Quantum energy of scalar vibrations on a three-dimensional net with coordination 3, 5 and 7 at T = 1/4

The infinite net has sites A, B, C and D in each cell (r₁,r₂,r₃). The bonds are A–A(0,0,1), A–B(−1,0,0), A–C, A–C(0,−1,−1), B–B(0,1,0), B–B(0,0,1), B–D, B–D(0,−1,−1), C–D, D–D(0,1,0) and their translates, where a bare letter means cell 0. Each site has one displacement u, with mass 1 on A, C, D and 4 on B. Bonds have energy ½κ(u − u′)², with κ = 1 on every bond. With ħ and Boltzmann's constant 1, bound W, the excess of the quantum over the classical mean energy per mode.

Bounds are rounded outwards (lower ones down, upper ones up), and the gaps between them come from the printed numbers.

W is the mean of g = T(y coth y − 1), y = 2√x, over the eigenvalues x = ω² of D, the matrix of force constants with each row divided by the mass of its site. As a sum of 2Tx/(x + ν²) over Matsubara frequencies ν, g(x) has derivatives of alternating sign. The absolute entries of D map the site weights (4, 1, 2, 3) to (33, 21/4, 17, 25), at most 17/2 times as much, so x ≤ 17/2.

Site A has one spring to mass 4 and four springs to mass 1, so Dᵢᵢ = 5 and (D²)ᵢᵢ = 5² + 1/4 + 4×1 = 117/4.
Site B has four springs to mass 4 and three springs to mass 1, so Dᵢᵢ = 7/4 and (D²)ᵢᵢ = (7/4)² + 4×1/16 + 3×1/4 = 65/16.
Site C has three springs to mass 1, so Dᵢᵢ = 3 and (D²)ᵢᵢ = 3² + 3×1 = 12.
Site D has two springs to mass 4 and three springs to mass 1, so Dᵢᵢ = 5 and (D²)ᵢᵢ = 5² + 2×1/4 + 3×1 = 57/2.

For k = 0, 1, …, the moments mₖ = ⟨xᵏ⟩ begin 1, 59/16, 1181/64, 27575/256, 695277/1024, 18292239/4096. The means of (17/2 − x)xᵏ begin 77/16, 825/64, 12579/256, 242273/1024, 5347179/4096.

A Gauss, Radau or Lobatto rule replaces the spectrum by a few weighted nodes with the same moments up to order K, fixing none, one or both ends of x's range as nodes. The others are the roots of a polynomial that is orthogonal under the weight which vanishes at those ends. The rule integrates a Hermite interpolant of g, whose remainder has one sign, so rules with a node at 0 give lower bounds and the others upper bounds.
K = 1: Lobatto gives (77/136) g(0) + (59/136) g(17/2), so W ≥ 0.523.
   Gauss gives g(59/16), so W ≤ 0.712.
K = 2: Radau gives 0.2631 g(0) + 0.7369 g(1181/236), so W ≥ 0.640.
   Radau gives (539/652) g(75/28) + (113/652) g(17/2) ≈ 0.4718 + 0.2093, so W ≤ 0.682.
K = 3: Lobatto gives 0.16832 g(0) + 0.72134 g(3.812) + 0.11034 g(17/2) ≈ 0 + 0.524 + 0.133, so W ≥ 0.657.
   Gauss, from the roots of 4972x² − 40621x + 58041, gives 0.5888 g(1.846) + 0.4112 g(6.324) ≈ 0.2563 + 0.4143, so W ≤ 0.671.
K = 4: Radau, from the roots of 464328x² − 4227634x + 7592689, gives 0.07528 g(0) + 0.587226 g(2.46136) + 0.33749 g(6.6435) ≈ 0 + 0.31557 + 0.35060, so W ≥ 0.6661.
   Radau, from the roots of 575916x² − 4138673x + 5205498, gives 0.51270 g(1.6254) + 0.4382 g(5.561) + 0.04912 g(17/2) ≈ 0.2027 + 0.4072 + 0.0593, so W ≤ 0.6692.
K = 5: Lobatto, from the roots of x² − 8.1877x + 12.856, gives 0.04998 g(0) + 0.5449 g(2.118) + 0.37456 g(6.0696) + 0.03059 g(17/2) ≈ 0 + 0.2626 + 0.3678 + 0.0369, so W ≥ 0.6673.
   Gauss, from the roots of 3658184x³ − 44816418x² + 153848405x − 134353748, gives 0.386912 g(1.33752) + 0.364180 g(3.93455) + 0.2489084 g(6.978933) ≈ 0.131432 + 0.270402 + 0.266569, so W ≤ 0.6685.

Gaps are relative to the last row's midpoint, W ≈ 0.668, and some odd K are skipped.
K | W ≥ | W ≤ | gap/W
6 | 0.66792 | 0.66824 | 0.048%
7 | 0.66801 | 0.66813 | 0.018%
8 | 0.668063 | 0.668101 | 0.0057%
10 | 0.6680822 | 0.6680865 | 0.00064%
12 | 0.66808429 | 0.66808481 | 7.8×10⁻⁵%
These rules and 16 exact moments took 0.2 s. The Wigner–Kirkwood series begins 59/48 − 1181/720 + 5515/1512 − 25751/2800 ≈ −5.960, with growing terms. At K = 8, knowing only x ≤ 17 gives W ≤ 0.668113, and having no ceiling W ≤ 0.668124, which multiply the gap by 1.3 and 1.6.

Taking diagonal elements on B alone, with moments 1, 7/4, 65/16, 835/64, 14801/256, 327611/1024, …, bounds its kinetic energy per coordinate: 0.32561096 ≤ ⟨p²/2m⟩ ≤ 0.32561114, where classically it is 1/8.